The three lowest D levels of four bosons on a centre of charge 10, by Lehmann's method

Four identical spinless bosons of unit mass and charge −1 move around a fixed charge Z = 10. In the continuum and in atomic units, H = Σᵢ(pᵢ²/2 − 10/rᵢ) + Σᵢ<ⱼ 1/rᵢⱼ. The sector D has L = 2 and even parity, with multiplets at E₁ ≤ E₂ ≤ …. Enclose E₁, E₂ and E₃.

Bounds and ranges are rounded outwards (lower ends down, upper ends up), with c and η rounded up. Gaps and the last table's ranges come from the printed numbers.

For a large nuclear charge Z, first-order perturbation theory gives:
order as Z → ∞ | configuration | energy | at Z = 10
1 | 1s³3d | −(14/9)Z² + 2.2088Z | −133.47
2 | 1s³4d | −(49/32)Z² + 2.0627Z | −132.50
3 | 1s³5d | −(38/25)Z² + 1.9951Z | −132.05
4 | 1s³6d | −(109/72)Z² + 1.9584Z | −131.80

Lehmann's method needs a proved count of the D levels below some ρ. Bazley's inequality 1/r₁₂ ≥ P(P r₁₂ P)⁻¹P gives solvable Hamiltonians below H, where P projects on pairs from a set of hydrogenic and compact Slater-type orbitals. All omitted orbitals of each l are lowered to the first of them (marked ≥) and feel no repulsion, so the lowest state that uses one is infinitely degenerate, and caps every bound.
orbitals | states | cap (core + omitted orbitals) | E₁ ≥ | E₂ ≥ | E₃ ≥ | E₄ ≥
no repulsion | – | – | −155.556 | −153.125 | −152 | −151.389
1s, 3d–6d | 290 | S + ≥7d at −137.307 | −139.055 | −137.843 | −137.307 | −137.307
1s, 3d–8d + 14 compact | 23212 | S + ≥9d at −132.974 | −135.115 | −133.908 | −133.348 | −133.044
1s, 3d–8d + 25 compact | 134036 | S + ≥9d at −132.879 | −135.010 | −133.809 | −133.253 | −132.951

From above, 500 Gaussians exp(−Σ aᵢⱼ rᵢ·rⱼ) times (uₓ + iu_y)(vₓ + iv_y), with u and v linear in the rᵢ, projected on D, give E₁ ≤ −134.77538, E₂ ≤ −133.5843 and E₃ ≤ −133.0331. E₁ and E₂ are at least 0.96 apart; E₂ and E₃ are at least 0.33 apart; E₃ and E₄ are at least 0.082 apart. So exactly three levels lie below ρ = −132.951.

If (H − x)(H − ρ)/(H + c) is negative on a j-dimensional trial space, with H + c > 0, at least j levels lie between x and ρ. For normalized Ritz vectors ψᵢ with values Uᵢ, the inverse is needed only on Rᵢ = (H − Uᵢ)ψᵢ, and only from above (Goerisch). Split H into kinetic and potential energy, T + V. In this sector H ≥ −135.01, so a dilation gives 0.89T + V ≥ −135.01/0.89. Hence H + c ≥ 0.11(T + 40) for c = 156.1 ≥ 0.11 × 40 + 135.01/0.89. Heat kernels then give a matrix η ≥ ⟨Rᵢ,(T + 40)⁻¹Rⱼ⟩. As (ρ + c)/0.11 ≤ 211, level i loses about 211ηᵢᵢ/(ρ − Uᵢ) while that is well below the spacings. Otherwise a higher vector's loss can drag down the levels beneath it. The proved bounds solve the whole 3×3 problem, in ball arithmetic.
25 Gaussians (5.1 s): U = −134.664, −133.465, −132.918. The last isn't below ρ, so this count gives no lower bound.
70 Gaussians (21 s):
  U₁ = −134.765, ‖R₁‖² = 718, η₁₁ = 0.00953, proved E₁ ≥ −144.60
  U₂ = −133.574, ‖R₂‖² = 590, η₂₂ = 0.00830, proved E₂ ≥ −136.14
  U₃ = −133.0232, ‖R₃‖² = 609, η₃₃ = 0.00789, proved E₃ ≥ −135.59
200 Gaussians (130 s):
  U₁ = −134.7748, ‖R₁‖² = 208, η₁₁ = 5.47×10⁻⁴, proved E₁ ≥ −134.8574
  U₂ = −133.583, ‖R₂‖² = 199, η₂₂ = 5.28×10⁻⁴, proved E₂ ≥ −134.557
  U₃ = −133.0324, ‖R₃‖² = 193, η₃₃ = 6.28×10⁻⁴, proved E₃ ≥ −133.727
500 Gaussians (790 s):
  U₁ = −134.77538, ‖R₁‖² = 58.3, loss ≈ 211 × 3.60×10⁻⁵/1.82 = 0.0042, proved E₁ ≥ −134.77954
  U₂ = −133.5843, ‖R₂‖² = 60.0, loss ≈ 211 × 4.01×10⁻⁵/0.633 = 0.013, proved E₂ ≥ −133.5981
  U₃ = −133.0331, ‖R₃‖² = 62.4, loss ≈ 211 × 5.48×10⁻⁵/0.0821 = 0.14, proved E₃ ≥ −133.173

Lower bounds with 500 Gaussians, and gaps relative to binding energies of about 2.72, 1.53 and 0.980:
method | E₁ | E₂ | E₃
comparison Hamiltonian | −135.010 (8.6%) | −133.809 (15%) | −133.253 (22%)
Lehmann without the weight 1/(H + c) | −893 (28000%) | −228.4 (6200%) | −166.8 (3400%)
one vector, ρ = the next comparison level | −134.78290 (0.28%) | −133.6095 (1.6%) | −133.173 (14%)
one vector, ρ = the bound just proved for the level above | −134.78166 (0.23%) | −133.6047 (1.3%) | −133.173 (14%)
all three vectors together | −134.77954 (0.15%) | −133.5981 (0.90%) | −133.173 (14%)
For E₁, moving ρ from −133.809 to −132.951 by including the higher vectors narrows the gap by a factor of 1.8.

The D continuum starts at the lowest S level of three bosons, which a separate calculation puts in [−132.0533, −132.0532]. The best enclosures follow, with each binding energy also written as 24.5/ν². The last two columns are the trial states', and uncertified.
i | Eᵢ | Eᵢ − E₁ | binding | ν | ⟨Σrᵢ⟩ | repulsion
1 | [−134.77954, −134.77538] | 0 | [2.7220, 2.7264] | [2.9977, 3.0002] | 1.99 | 19.48
2 | [−133.5981, −133.5843] | [1.177, 1.196] | [1.531, 1.545] | [3.982, 4.001] | 3.49 | 18.46
3 | [−133.173, −133.0331] | [1.60, 1.75] | [0.97, 1.12] | [4.67, 5.03] | 5.42 | 17.99